When does a Dirac level dive? Critical couplings of the softened Coulomb field r/(r² + 1)

In the continuum in three dimensions (ħ = c = 1, unit mass), the radial Dirac equations are G′ + κG/r = (1 + E − V)F and F′ − κF/r = (1 − E + V)G. Here V = −ζf, with f = r/(r² + 1). For κ = −1, 1 and −2, bound the ζ at which the lowest level reaches the lower continuum, E = −1. Errors are relative to that ζ.

Bounds are rounded outwards (lower ones down, upper ones up). Errors come from the printed numbers.

At E = −1, eliminating F leaves the form ∫[(G′ + κG/r)²/(ζf) + (2 − ζf)G²] dr, which is positive until the level dives. Completing the square with any y(r) gives ζ ≥ inf L, where L = (2 + y′ − 2κy/r)/((1 + y²)f). Setting the form to zero for a trial G, with averages in G², gives ζ ≤ (1 + √(1 + PK))/P, with P = ⟨f⟩ and K = ⟨(G′/G + κ/r)²/f⟩. From a simple start, and with coefficients from convex optimization, each step adds the term that does best and can be rounded and proved in interval arithmetic, with near ties going to the shorter formula. A few of the others, picked by rank, are compared with it, using unrounded and uncertified optima. The tables give L at a few radii, the lower bound's error, and the time to round and prove it. Errors are measured from the middle of a validated node count's interval.

Take κ = −1.
1. With y = 0.4, L = (2 + 0.8/r)/(1.16f) ≥ 4.66, tightest at r ≈ 1.3.
2. Adding r e^(−2r) removes 81% of the error. That gain would be 93% as large with r/(0.25 + r²) and 35% with r/(0.04 + r²). With y = 0.6 − 3.04r e^(−2r), y′ + 2y/r = 1.2/r + 3.04(2r − 3)e^(−2r) and L ≥ 5.31, tightest at r ≈ 0.63 and 1.7.
3. Adding e^(−0.2r) removes 89% of the error. That gain would be 96% as large with r/√(25 + r²) and 16% with 1/(0.5 + r). With y = 1.83 − 1.12r e^(−2r) − 1.8268e^(−0.2r), y′ + 2y/r = 3.66/r + 1.12(2r − 3)e^(−2r) + 0.36536(r − 10)e^(−0.2r)/r and L ≥ 5.443, tightest at r ≈ 0.82 and 2.0.
4. Adding r/(0.25 + r²) removes 72% of the error. That gain would be 23% as large with r/√(0.04 + r²) and 5.0% with 1/(0.5 + r). With y = 1.93 − 0.6r e^(−2r) − 1.915e^(−0.2r) − 0.1237r/(0.25 + r²), y′ + 2y/r = 3.86/r + 0.6(2r − 3)e^(−2r) + 0.383(r − 10)e^(−0.2r)/r − 0.4948(3 + 4r²)/(1 + 4r²)² and L ≥ 5.4552, tightest at r ≈ 1.0 and 1.9.
A node count gives 5.45993 < ζ < 5.45994.
step | L(0.4) | L(0.9) | L(1.4) | L(2.2) | L(3) | error | time
1 | 10.00 | 5.01 | 4.69 | 5.41 | 6.51 | 15% | 6 ms
2 | 5.77 | 5.37 | 5.34 | 5.44 | 6.06 | 2.7% | 30 ms
3 | 5.632 | 5.445 | 5.457 | 5.446 | 5.507 | 0.31% | 0.1 s
4 | 5.4915 | 5.4565 | 5.4570 | 5.4565 | 5.4758 | 0.087% | 0.1 s
G = r e^(−0.88r) has P ≈ 0.410595 and K = ⟨0.88²/f⟩ = 2.001472, so ζ ≤ 5.73 (4.9%). G = r e^(−0.29r²) has P ≈ 0.438129 and K = ⟨(0.58r)²/f⟩ ≈ 2.21712, so ζ ≤ 5.488 (0.51%).

Take κ = 1.
1. With y = −0.4, L = (2 + 0.8/r)/(1.16f) ≥ 4.66, tightest at r ≈ 1.3.
2. Adding r/(0.2 + r) removes 93% of the error. That gain would be about as large with 1/(0.05 + r). With y = −9.2 + 10.086r/(0.2 + r), y′ − 2y/r = 18.4/r − 50.43(1 + 10r)/(1 + 5r)² and L ≥ 6.11, tightest at r ≈ 0.95 and 2.1.
3. Adding r e^(−2r) removes 38% of the error. That gain would be 72% as large with e^(−5r). With y = −13 + 14.16r/(0.2 + r) + 2.7r e^(−2r), y′ − 2y/r = 26/r − 70.8(1 + 10r)/(1 + 5r)² − 2.7(1 + 2r)e^(−2r) and L ≥ 6.15, tightest at r ≈ 0.73 and 1.9.
A node count gives 6.21410 < ζ < 6.21411.
step | L(0.5) | L(1) | L(1.6) | L(2.3) | L(4) | error | time
1 | 7.76 | 4.83 | 4.80 | 5.54 | 8.06 | 25% | 6 ms
2 | 7.07 | 6.12 | 6.15 | 6.13 | 6.98 | 1.7% | 50 ms
3 | 6.461 | 6.213 | 6.169 | 6.179 | 6.548 | 1.0% | 70 ms
G = r² e^(−1.1r) has P ≈ 0.377493 and K = ⟨(3/r − 1.1)²/f⟩ = 3.0965, so ζ ≤ 6.56 (5.6%). G = r⁴ e^(−2.4r) has P ≈ 0.4149585 and K = ⟨(5/r − 2.4)²/f⟩ = 3159/875 ≈ 3.610286, so ζ ≤ 6.2188 (0.076%).

Take κ = −2.
1. With y = 0.5, L = (2 + 2/r)/(1.25f) ≥ 5.77, tightest at r ≈ 1.5.
2. Adding r/√(25 + r²) removes 79% of the error. That gain would be 96% as large with r/(0.25 + r²). The constant drops out. With y = 1.7r/√(25 + r²), y′ + 4y/r = 1.7(125 + 4r²)/(25 + r²)^(3/2) and L ≥ 6.29, tightest at r ≈ 1.6.
3. Adding r e^(−2r) removes 85% of the error. That gain would be 76% as large with r/(0.25 + r²). With y = 1.706r/√(25 + r²) − 0.6r e^(−2r), y′ + 4y/r = 1.706(125 + 4r²)/(25 + r²)^(3/2) + (1.2r − 3)e^(−2r) and L ≥ 6.404, tightest at r ≈ 1.2 and 3.1.
A node count gives 6.42488 < ζ < 6.42489.
step | L(0.6) | L(1.1) | L(1.7) | L(2.4) | L(4) | error | time
1 | 9.67 | 6.14 | 5.81 | 6.38 | 8.50 | 10% | 8 ms
2 | 8.02 | 6.46 | 6.30 | 6.35 | 6.44 | 2.1% | 20 ms
3 | 6.745 | 6.409 | 6.419 | 6.415 | 6.430 | 0.33% | 60 ms
G = r² e^(−1.3r) has P ≈ 0.406403 and K = ⟨1.3²/f⟩ = 4.3485, so ζ ≤ 6.56 (2.1%). G = r^(7/2) e^(−2.3r) has P ≈ 0.427358 and K = ⟨(1.5/r − 2.3)²/f⟩ = 168751/35000 ≈ 4.82146, so ζ ≤ 6.4336 (0.14%).

The local and trial bounds alone prove that κ = −1 dives before κ = 1, and prove that κ = 1 dives before κ = −2.